A four-state model of the dipole moment μ_z of quartet BeAs, bounded by hand

BeAs has a bond of 2.18 Å, with z pointing from Be to As. Take the Coulomb Hamiltonian Ĥ of 7 electrons (30 more are frozen) in 8 orbitals: 8σ² 9σ² 4π² 10σ¹ of Hartree–Fock (ROHF) in cc-pVTZ, and the 3 virtual combinations closest to the ANO-RCC-MB space. A is the dipole moment μ_z, Σqz over all charges q, about the centre of nuclear charge (in D).

Keep only the ROHF determinant Φ and the normalized parts 9σ 10σ → 5π² of ĤΦ, 4π → 5π of AΦ and 9σ 4π → 5π 11σ of ĤΦ. In that order, rounding defines a finite model. With rows separated by semicolons, the energy above Φ's, in 0.01 Eh, is
H = [0, 3, 0, 5; 3, 41, 0, 0; 0, 0, 26, 9; 5, 0, 9, 80],
and A = −0.692 + 0.1B, with
B = [0, 0, 39, 0; 0, 51, 0, 0; 39, 0, 90, 47; 0, 0, 47, 128].
Enclose ⟨B⟩ in the lowest eigenvector ψ of H, whose eigenvalue is E₀. Bounds are rounded outwards.

The bounds on s² and 2sΔ, and the second proof's energy U, are rounded up before they are used. Widths and the percentage come from the printed numbers.

Without its first row and column, H has Gershgorin discs that start at 41, 26 − 9 = 17 and 80 − 9 = 71. By interlacing, its second eigenvalue is at least β = 17. The discs of B give −39 ≤ B ≤ 176. A trial vector with mean energy U and variance σ² is within an angle of ψ whose sine s obeys s² ≤ σ²/(σ² + (β − U)²). If B has mean b and variance Δ² in it, splitting ψ along and across it gives b − 2sΔ − s²(b + 39) ≤ ⟨B⟩ ≤ b + 2sΔ + s²(176 − b).

Φ itself has U = b = 0, σ² = 3² + 5² = 34 and Δ² = 39² = 1521. So s² ≤ 34/(34 + 17²) ≈ 0.106, 2sΔ ≤ 25.4, and ⟨B⟩ lies in [−30, 45].

First-order perturbation theory gives (1, −3/41, 0/26, −5/80), and 20 times that rounds to v = (20, −1, 0, −1). Then v·v = 402, Hv = (−8, 19, −9, 20) and Bv = (0, −51, 733, −128), so U = −199/402 ≈ −0.49502, σ² = 906/402 − U² ≈ 2.0087, b = 179/402 ≈ 0.445 and Δ² = 556274/402 − b² ≈ 1384. So s² ≤ 2.0087/(2.0087 + 17.495²) ≈ 0.00652, 2sΔ ≤ 6.01, and ⟨B⟩ lies in [−6, 8].

Correcting each entry but the first by its residual over H_ii − U gives (20, −1 − 18.5/41.5, 9/26.5, −1 − 19.5/80.5), and 5 times that rounds to v = (100, −7, 2, −6). Then v·v = 10089, Hv = (−51, 13, −2, 38) and Bv = (78, −357, 3798, −674), so U = −5423/10089 ≈ −0.537516, σ² = 4218/10089 − U² ≈ 0.12916, b = 21939/10089 ≈ 2.175 and Δ² = 15012613/10089 − b² ≈ 1483. So s² ≤ 0.12916/(0.12916 + 17.538²) ≈ 0.000420, 2sΔ ≤ 1.58, and ⟨B⟩ lies in [0.5, 3.9].

A second proof needs no gap. If H + λB − L is positive, its mean in ψ gives λ⟨B⟩ ≥ L − E₀ ≥ L − U, with U = −0.5375 from the last v. Each L is just under the lowest eigenvalue of H + λB, found numerically, at the best of 12 round λ of each sign. For λ = 0.005 and L = −0.5289 that matrix is [0.5289, 3, 0.195, 5; 3, 41.7839, 0, 0; 0.195, 0, 26.9789, 9.235; 5, 0, 9.235, 81.1689]. Eliminating from the last row up, exactly but shown rounded, leaves [0.2209, 3, −0.37388; 3, 41.7839, 0; −0.37388, 0, 25.92819], then [0.21551, 3; 3, 41.7839], and finally 0.21551 − 3²/41.7839 ≈ 0.0001. All pivots are positive, so ⟨B⟩ ≥ (−0.5289 + 0.5375)/0.005 = 1.72.

For λ = −0.005 and L = −0.5528 that matrix is [0.5528, 3, −0.195, 5; 3, 41.2978, 0, 0; −0.195, 0, 26.1028, 8.765; 5, 0, 8.765, 79.9128]. Eliminating from the last row up, exactly but shown rounded, leaves [0.23996, 3, −0.74341; 3, 41.2978, 0; −0.74341, 0, 25.14144], then [0.21798, 3; 3, 41.2978], and finally 0.21798 − 3²/41.2978 ≈ 5×10⁻⁵. All pivots are positive, so ⟨B⟩ ≤ (−0.5528 + 0.5375)/(−0.005) = 3.06.

The second proof's interval is 2.5 times narrower than the first proof's best. Together they put ⟨B⟩ in [1.72, 3.06], and this model's ⟨A⟩ in [−0.52, −0.386] D. Diagonalization (uncertified) gives E₀ = −0.5393, a second eigenvalue of 24.6 against β = 17, and ⟨B⟩ = 2.393, of whose size the width is 56%. With all ⁴A₂ states of these orbitals, ⟨A⟩ would be 0.07; the bounds cover neither the truncation nor the rounding.